Is there a gap in a four-state chain with the moves 03 ↔ 30 and 23 ↔ 31?

Each site of an infinite chain has the states |0⟩, |1⟩, |2⟩, |3⟩, and H = Σhᵢ, where hᵢ acts on 2 consecutive sites as P₁ + P₂, with orthogonal projectors on
P₁: |03⟩ − |30⟩
P₂: |23⟩ − 3|31⟩
Bound Δ, the infimum of the positive spectrum over all finite defects and domain walls between zero-energy states.

Lower bounds on the levels εₘ are rounded down.

The moves conserve the counts N(1) + N(2) and N(3). Up to period 3, the repeating patterns on which no term acts are 0, 1, 2, 3, 01, 02, 12, 001, 002, 011, 012, 021, 022, 112, 122 and 132.

On 3 sites, h₁+h₂ splits the strings on which it acts into connected classes:
003 030 300 (and 1 more with this spectrum): [[1,−1,0], [−1,2,−1], [0,−1,1]]/2, eigenvalues 0, 1/2, 3/2
023 031 301: [[1,−3,0], [−3,14,−5], [0,−5,5]]/10, characteristic polynomial x(20x² − 40x + 11), eigenvalues 0, (10 − 3√5)/10, (10 + 3√5)/10
032 302 (and 5 more with this spectrum): [[1,−1], [−1,1]]/2, eigenvalues 0, 1
203 230 310: [[5,−5,0], [−5,6,−3], [0,−3,9]]/10, characteristic polynomial x(20x² − 40x + 19), eigenvalues 0, (10 − √5)/10, (10 + √5)/10
223 231 311: [[1,−3,0], [−3,10,−3], [0,−3,9]]/10, eigenvalues 0, 7/10, 13/10

Lower bounds. Let εₘ be the least nonzero level of m consecutive terms with open ends. Terms more than 1 apart commute, so their products are ≥ 0, and ‖h‖ ≤ 1. Squaring the block and adding its translates, as Knabe did, then gives Δ ≥ (mεₘ − 1)/(m − 1), which no length below makes positive. A semidefinite program also looks for a γ for which H² − γH splits into positive m-term pieces and positive distant products, so Δ ≥ γ.
m | largest matrix | εₘ ≥ | in the class of | unknowns in the program | γ | seconds
2 | 3 | 0.3291 | 023 | 2 | none | 0.03
3 | 6 | 0.1633 | 0023 | 21 | none | 0.08
4 | 10 | 0.0992 | 00023 | 158 | none | 0.3
5 | 20 | 0.0676 | 000023 | – | not run | 0.3

Upper bounds. H maps a finite defect in such patterns only to other shapes and positions of it, and any positive level among these is at least Δ (z is the Bloch phase per step, tried at ±1). A search of hundreds of defects for low levels gave these examples:
- …111 2 333… and …111 31 333… form a closed class, which stays in place. On it 10H = [[1,−3], [−3,9]]. Here there is 1 zero mode, and the next level is 1.
- …222 3 111… only hops, in steps of 1. On it 10H = 10 − 3z − 3z⁻¹. At z = 1 this is 2/5.
- …000 3 000… only hops, in steps of 1. On it 2H = 2 − z − z⁻¹. Its rank is 0 at z = 1 but 1 at z = −1. So a band rises continuously from zero, as about 0.50 times the squared change in wave number.

Hence Δ = 0, and no block of any length could give a positive bound.